Blume–Emery–Griffiths model on the maple-leaf lattice, with J₁, J₁′, J₁″, J₂, K₁ and D

The infinite maple-leaf lattice consists of the integer points (x, y) with x + 3y not divisible by 7, with metric R² = x² + xy + y². Each site has a spin S = 0 or ±1, and H = Σ J SᵢSⱼ + Σ K Sᵢ²Sⱼ² + Σ D Sᵢ², counting each pair once, with couplings labelled by symmetry class.

class | R² | example | pairs per site
1 | 1 | (1,0) to (2,0) | 1
1′ | 1 | (1,0) to (0,1) | 1
1″ | 1 | (0,1) to (1,1) | 1/2
2 | 3 | (−1,0) to (0,1) | 1

Bound the ground-state energy per site, E₀, for (J₁, J₁′, J₁″, J₂, K₁, D) = (3, −1, 1, −1, 2, 2), (10, 3, −7, −3, 7, 5), (5, 5, −4, −1, 4, 1) and (10, 7, 8, 6, 3, 9).

With spatial averages Q = ⟨S²⟩, C = ⟨SᵢSⱼ⟩ and X = ⟨Sᵢ²Sⱼ²⟩, the energy per site is E = J₁C₁ + J₁′C₁′ + (1/2)J₁″C₁″ + J₂C₂ + K₁X₁ + DQ. An inequality that holds in every state of a small cluster can be averaged over all the cluster's symmetry images. That makes it a linear constraint on these moments in any configuration, periodic or not. Below, a, b, c, … are the values on a cluster's sites, in order, and brackets give the classes of their pairs. Each step adds a constraint that the last optimum violates, and minimizes E again. The steps were picked from a wider search, with the final certificate known.

For (3, −1, 1, −1, 2, 2), E = 2Q + 3C₁ − C₁′ + (1/2)C₁″ − C₂ + 2X₁. Term by term, E ≥ −11/2 at the moments (Q, C₁, C₁′, C₁″, C₂, X₁) = (0, −1, 1, −1, 1, 0).
On the pair a (−1,0), b (0,1) [in class 2], the integer N = a−b has ⟨N⟩ = 0 and ⟨N²⟩ = 2Q − 2C₂, so N(N−1) ≥ 0 gives L₁ = Q − C₂ ≥ 0. It was −1 at the last optimum; now linear programming gives E ≥ −9/2 at (0, −1, 1, −1, 0, 0).
On (1,0), (0,1) [in class 1′], (b−a)(b−a−1) ≥ 0 gives L₂ = Q − C₁′ ≥ 0. It was −1; now E ≥ −7/2 at (0, −1, 0, −1, 0, 0).
On (1,0), (2,0) [in class 1], ab + a²b² ≥ 0 in all 3² states, so L₃ = C₁ + X₁ ≥ 0. It was −1; now E ≥ −3/2 at (0, −1, 0, −1, 0, 1).
On the sites of L₃, a² − a²b² ≥ 0 in all 3² states, so L₄ = Q − X₁ ≥ 0. It was −1, but (1, −1, 1, −1, 1, 1) still reaches −3/2.
On the equilateral triangle a (1,0), b (2,0), c (1,1) [all pairs in class 1], 2a² + 2b² + 2c² + 3ab + 3ac + 3bc − a²b² − a²c² − b²c² ≥ 0 in all 3³ states, so L₅ = 2Q + 3C₁ − X₁ ≥ 0. It was −2; now E ≥ −1 at (1, −1/2, 1, −1, 1, 1/2).
On the sites of L₃, −a² − b² + a²b² ≥ −1 in all 3² states, so L₆ = 1 − 2Q + X₁ ≥ 0. It was −1/2; now E ≥ −5/6 at (2/3, −1/3, 2/3, −1, 2/3, 1/3).
On (1,0), (0,1), (1,1) [ac in class 1; ab in 1′; bc in 1″], a² + b² − 2ab − ac + bc ≥ 0 in all 3³ states, so L₇ = 2Q − C₁ − 2C₁′ + C₁″ ≥ 0. It was −2/3; now E ≥ −1/2 at (2/3, −1/3, 2/3, −1/3, 2/3, 1/3).
The certificate is E + 1/2 = L₁ + 2L₃ + (1/2)L₅ + (1/2)L₆ + (1/2)L₇, in which no term is negative. From above, a search of periodic cells suggests S = −1 where x − 4y ≡ 1, 4, 5, 16, 17, 20 mod 21; S = +1 for 9, 10, 13, 15, 18, 19; otherwise S = 0 (18-site cell). Per cell SᵢSⱼ sums to −6 over 18, 12 over 18, −3 over 9 and 12 over 18 pairs, which matches the optimum, so E₀ = −1/2.
Relative to the ordering energy (a uniformly random configuration’s energy minus this one’s), 20/9 + 1/2 = 49/18, the gap went 184%, 147%, 110%, 37%, 37%, 18%, 12%, 0, and dropping one constraint reopens it to 18% (L₁), 24% (L₃), 37% (L₅), 9.2% (L₆) or 12% (L₇). For general couplings the multipliers are −J₂ on L₁, −J₁′ − J₁″ on L₂, (J₁′ + J₂ + 2K₁ + D)/2 on L₃, (2J₁ − J₁′ + J₁″ − J₂ − 2K₁ − D)/6 on L₅, (2J₁ − 4J₁′ + J₁″ − 4J₂ − 2K₁ − 4D)/6 on L₆ and J₁″/2 on L₇. Varying J₂ alone, the proof holds for −5 ≤ J₂ ≤ −1/4. Below −5 the structure is beaten by S = −1 where 2x − y ≡ 1, 2, 3, 11, 12, 13 mod 14; otherwise S = +1 (12-site cell), with moments (1, −1/3, 1, −1/3, 1, 1). Above −1/4 it is beaten by S = 0 everywhere, with moments (0, 0, 0, 0, 0, 0).

For (10, 3, −7, −3, 7, 5), E = 5Q + 10C₁ + 3C₁′ − (7/2)C₁″ − 3C₂ + 7X₁. With L₁ to L₇, E ≥ −13/2 at (0, 0, −1, 1, 0, 0).
On (0,1), (1,1) [in class 1″], (a−b)(a−b−1) ≥ 0 gives L₈ = Q − C₁″ ≥ 0. It was −1; now E ≥ −5 at (2/3, −1/3, −1, 2/3, 2/3, 1/3).
On the sites of L₇, 2b² + 2ab − ac − 2bc + a²c² ≥ 0 in all 3³ states, so L₉ = 2Q − C₁ + 2C₁′ − 2C₁″ + X₁ ≥ 0. It was −4/3; now E ≥ −3 at (2/3, −1/3, −1/3, 2/3, 2/3, 1/3).
The certificate is E + 3 = 3L₁ + (19/4)L₃ + (9/4)L₅ + 3L₆ + (1/2)L₈ + (3/2)L₉. Take S = −1 where x − 4y ≡ 1, 3, 4, 6, 12, 16 mod 21; S = +1 for 2, 8, 10, 11, 13, 19; otherwise S = 0 (18-site cell). Per cell SᵢSⱼ sums to −6 over 18, −6 over 18, 6 over 9 and 12 over 18 pairs, which matches the optimum, so E₀ = −3.
Relative to the ordering energy, 58/9 + 3 = 85/9, the gap went 37%, 21%, 0, and dropping one constraint reopens it to 11% (L₁), 17% (L₃), 48% (L₅), 16% (L₆), 1.8% (L₈) or 21% (L₉). The simpler choice of S = 0 everywhere has moments (0, 0, 0, 0, 0, 0), so the certificate's nonzero term is L₆ = 1, and it lies 3·1 = 3 above the lower bound.

For (5, 5, −4, −1, 4, 1), E = Q + 5C₁ + 5C₁′ − 2C₁″ − C₂ + 4X₁. With L₁ to L₉, E ≥ −16/3 at (2/3, −1/3, −1, 0, 2/3, 1/3).
On the sites of L₂, b² + ab ≥ 0 in all 3² states, so L₁₀ = Q + C₁′ ≥ 0. It was −1/3; now E ≥ −13/3 at (2/3, −1/3, −2/3, 1/3, 2/3, 1/3).
The certificate is E + 13/3 = L₁ + (1/2)L₃ + (11/6)L₅ + (13/3)L₆ + L₉ + 3L₁₀. Take S = −1 where x − 4y ≡ 1, 3, 4, 6, 12, 16 mod 21; S = +1 for 2, 5, 8, 11, 17, 20; otherwise S = 0 (18-site cell). Per cell SᵢSⱼ sums to −6 over 18, −12 over 18, 3 over 9 and 12 over 18 pairs, which matches the optimum, so E₀ = −13/3.
Relative to the ordering energy, 22/9 + 13/3 = 61/9, the gap went 15%, 0, and dropping one constraint reopens it to 4.9% (L₁), 2.5% (L₃), 54% (L₅), 32% (L₆), 9.8% (L₉) or 15% (L₁₀). As C₁′ = −2/3 − (1/2)L₃ + (1/6)L₅ + (2/3)L₆ + L₁₀, any configuration within ε of E₀ has −2/3 − ε ≤ C₁′ ≤ −2/3 + (1/3)ε.

For (10, 7, 8, 6, 3, 9), E = 9Q + 10C₁ + 7C₁′ + 4C₁″ + 6C₂ + 3X₁. With L₁ to L₁₀, E ≥ −11 at (2/3, −1/3, −2/3, −1, −1, 1/3).
On (1,−1), (−1,0), (0,1) [all pairs in class 2], a² + b² + c² + 2ab + 2ac + 2bc ≥ 0 in all 3³ states, so L₁₁ = Q + 2C₂ ≥ 0. It was −4/3; now E ≥ −7 at (2/3, −1/3, −2/3, −1, −1/3, 1/3).
On a (1,0), b (2,0), c (0,1), d (1,1), e (2,1), f (0,2), add these lines, whose means follow the arrows:
  4d² + 2(a² + b² + e²) → 10Q
  3(ad + bd) + 2ab + cf → 9C₁
  4de + 2(ac + df) → 8C₁′
  2(be + cd) → 4C₁″
  2ef → 2C₂
  c²f² − (a²d² + b²d²) → −X₁
Over 3⁶ states the least sum is 0, so L₁₂ = 10Q + 9C₁ + 8C₁′ + 4C₁″ + 2C₂ − X₁ ≥ 0. It was −20/3; now E ≥ −23/16 at (1/2, 0, −1/16, −1, −1/4, 0).
On the sites of L₅, −a² − b² − c² + a²b² + a²c² + b²c² ≥ −1 in all 3³ states, so L₁₃ = 1 − 3Q + 3X₁ ≥ 0. It was −1/2; now E ≥ −7/6 at (2/3, −1/3, 1/6, −1, −1/3, 1/3).
On a (1,0), b (2,0), c (0,1), d (1,1), e (2,1), f (0,2), g (1,3), add:
  2(c² + d²) + e² + f² → 6Q
  2(ad + bd + cf) + ab → 7C₁
  2(ac + de + df) → 6C₁′
  4cd + 2be → 6C₁″
  2ef + eg + fg → 4C₂
  a²b² → X₁
Over 3⁷ states the least sum is −2, so L₁₄ = 2 + 6Q + 7C₁ + 6C₁′ + 6C₁″ + 4C₂ + X₁ ≥ 0. It was −7/3; now E ≥ −29/36 at (1/3, 0, −7/36, −13/36, −1/6, 0).
On the sites of L₁₂, add:
  4d² + 2(c² + e² + f²) → 10Q
  2(ad + bd + cf) + ab → 7C₁
  4(de + df) + 2ac → 10C₁′
  4cd + 2be → 6C₁″
  2ef → 2C₂
  a²b² → X₁
Over 3⁶ states the least sum is 0, so L₁₅ = 10Q + 7C₁ + 10C₁′ + 6C₁″ + 2C₂ + X₁ ≥ 0. It was −10/9; now E ≥ −11/14 at (4/7, −5/21, −3/14, −11/42, −2/7, 5/21).
The certificate is E + 11/14 = (121/56)L₃ + (27/14)L₁₁ + (41/56)L₁₂ + (13/28)L₁₃ + (9/56)L₁₄ + (1/56)L₁₅. Take S = −1 where 2x − y ≡ 1, 5, 9, 13 mod 14; S = +1 for 2, 6, 8, 12; otherwise S = 0 (12-site cell). Per cell SᵢSⱼ sums to −4 over 12, −4 over 12, 0 over 6 and −4 over 12 pairs, and the moments are (2/3, −1/3, −1/3, 0, −1/3, 1/3), so −11/14 ≤ E₀ ≤ −2/3. The gap, (9/56)·(2/3) + (1/56)·(2/3) = 5/42, comes from L₁₄ = 2/3 and L₁₅ = 2/3. The search did not close it.
Relative to the ordering energy, 22/3 + 2/3 = 8, the gap went 129%, 79%, 9.6%, 6.3%, 1.7%, 1.5%, and dropping one constraint widens it to 6.6% (L₃), 41% (L₁₁), 6.8% (L₁₂), 2.2% (L₁₃), 4.2% (L₁₄) or 1.7% (L₁₅). The simpler choice of S = 0 everywhere has moments (0, 0, 0, 0, 0, 0), so the certificate's nonzero terms are L₁₃ = 1 and L₁₄ = 2, and it lies (13/28)·1 + (9/56)·2 = 11/14 above the lower bound.

The searches whose results were kept took 0.4 s.